Completing the square for a cosh-type well in two-dimensional hyperbolic space

(a) A particle in two-dimensional hyperbolic space of curvature −1 has H = −∇² + V with V = (1/2) cosh⁴r − 12 sech⁴r (ħ²/2m = 1), where r is the distance from a fixed point. E₀ is its lowest energy. Bound E₀ from below by factorizing H, and from above by a trial state.
(b) As in (a), with V = cosh⁴r − 12 sech⁴r.

Bounds are rounded outwards (lower ones down, upper ones up). Gaps, and the percentages by which bounds miss, come from the rounded numbers as printed.

(a) The ground state has no node, so work among radial states. Here ∇²ψ = ψ″ + ψ′ coth r, with weight sinh r. Put y = sech²r ∈ (0, 1], so that y′ = −2y tanh r, tanh²r = 1 − y and V = 1/(2y²) − 12y².

For real W(r), integrating ‖ψ′ + Wψ‖² by parts gives H = A†A + U, with A = d/dr + W and U = V + div W − W², where div W = W′ + W coth r. As A†A ≥ 0, E₀ ≥ inf U, and a number lies under U if the difference can be written with no negative term.

With W = a tanh r, U = 1/(2y²) + a − a² + (a² + a)y − 12y², and inf U is largest near a = 4.11. For W = (41/10) tanh r,
  div W = 41/10 + 41y/10 and W² = 1681/100 − 1681y/100
  U = 1/(2y²) − 1271/100 + 2091y/100 − 12y²
  y²(U + 33/10) = 1/2 − 941y²/100 + 2091y³/100 − 12y⁴ = (1 − y)[12y(y − 9/20)² + (189/100)(y − 193/378)² + 551/75600] ≥ 0
so E₀ ≥ −33/10 = −3.3.

With W = (a + by²) tanh r, U = 1/(2y²) + a − a² + (a² + a)y − (2ab + 3b + 12)y² + (2ab + 5b)y³ − b²y⁴ + b²y⁵, and inf U is largest near a = 3.82 and b = 0.386. For W = (96/25 + 9y²/25) tanh r,
  div W = 96/25 + 96y/25 − 27y²/25 + 9y³/5 and W² = 9216/625 − 9216y/625 + 1728y²/625 − 1728y³/625 + 81y⁴/625 − 81y⁵/625
  U = 1/(2y²) − 6816/625 + 11616y/625 − 9903y²/625 + 2853y³/625 − 81y⁴/625 + 81y⁵/625
  y²(U + 31/10) = 1/2 − 9757y²/1250 + 11616y³/625 − 9903y⁴/625 + 2853y⁵/625 − 81y⁶/625 + 81y⁷/625 = (1 − y)[y(y − 2/3)²(1 − y)(126/25 + 189y/625 + 81y²/625) + (38/25)(y − 87/152)² + 31/15200] ≥ 0
so E₀ ≥ −31/10 = −3.1.

Upper bound. The mean energy of any trial state is at least E₀. The state ψ = (sech r)^a has ⟨yⁿ⁺¹⟩/⟨yⁿ⟩ = (2a + 2n − 1)/(2a + 2n + 1), and kinetic energy 2a²/(2a + 1). So ⟨H⟩ = 2a²/(2a + 1) + (2a − 1)/(2(2a − 5)) − 12(2a − 1)/(2a + 3), which has a minimum near a = 4.36, and a = 9/2 gives E₀ ≤ 81/20 + 1 − 8 = −59/20 = −2.95.

So −3.100 ≤ E₀ ≤ −2.950, a gap of 1.8% of the zero-point energy (8.52). Numerically (uncertified) E₀ ≈ −2.9843. On the same scale the lower bounds −3.300 and −3.100 miss it by 3.7% and 1.4%, and the upper by 0.40%. In the numerical state, and for the last W, ⟨A†A⟩ makes up 24% of E₀ + 31/10 and ⟨U + 31/10⟩ the other 76%.

(b) Put y = sech²r ∈ (0, 1], so that y′ = −2y tanh r, tanh²r = 1 − y and V = 1/y² − 12y².

With W = a tanh r, U = 1/y² + a − a² + (a² + a)y − 12y², and inf U is largest near a = 4.39. For W = (22/5) tanh r,
  div W = 22/5 + 22y/5 and W² = 484/25 − 484y/25
  U = 1/y² − 374/25 + 594y/25 − 12y²
  y²(U + 113/50) = 1 − 127y²/10 + 594y³/25 − 12y⁴ = (y − 3/5)²[(1 − y)(66/25 + 12y) + 277/3875] + (1089/7750)(y − 68/165)² ≥ 0
so E₀ ≥ −113/50 = −2.26.

Upper bound. The state ψ = (sech r)^a has ⟨yⁿ⁺¹⟩/⟨yⁿ⟩ = (2a + 2n − 1)/(2a + 2n + 1), and kinetic energy 2a²/(2a + 1). So ⟨H⟩ = 2a²/(2a + 1) + (2a − 1)/(2a − 5) − 12(2a − 1)/(2a + 3), which has a minimum near a = 4.78, and a = 5 gives E₀ ≤ 50/11 + 9/5 − 108/13 = −1403/715 < −1.962.

A more flexible state does better. Take ψ = (1 − 2y/5)φ with φ = (sech r)^(11/2), so that ψ′/φ = (3y − 11/2) tanh r. Averaging over the normalized φ², ⟨yⁿ⁺¹⟩/⟨yⁿ⟩ = (n + 5)/(n + 6), so ⟨1/y²⟩ = 5/3, ⟨1/y⟩ = 5/4, ⟨y⟩ = 5/6, ⟨y²⟩ = 5/7, ⟨y³⟩ = 5/8 and ⟨y⁴⟩ = 5/9. Then
  norm = ⟨1 − 4y/5 + 4y²/25⟩ = 1 − 2/3 + 4/35 = 47/105
  kinetic = ⟨121/4 − 253y/4 + 42y² − 9y³⟩ = 121/4 − 1265/24 + 30 − 45/8 = 23/12
  potential = ⟨1/y² − 4/(5y) + 4/25 − 12y² + 48y³/5 − 48y⁴/25⟩ = 5/3 − 1 + 4/25 − 60/7 + 6 − 16/15 = −492/175
and E₀ ≤ (23/12 − 492/175)/(47/105) = −1879/940 < −1.998.

So −2.260 ≤ E₀ ≤ −1.998, a gap of 2.9% of the zero-point energy (8.98). Numerically (uncertified) E₀ ≈ −2.0160. On the same scale the lower bound misses it by 2.7%, and the upper bounds −1.962 and −1.998 by 0.60% and 0.20%. In the numerical state, ⟨A†A⟩ makes up 12% of E₀ + 113/50 and ⟨U + 113/50⟩ the other 88%.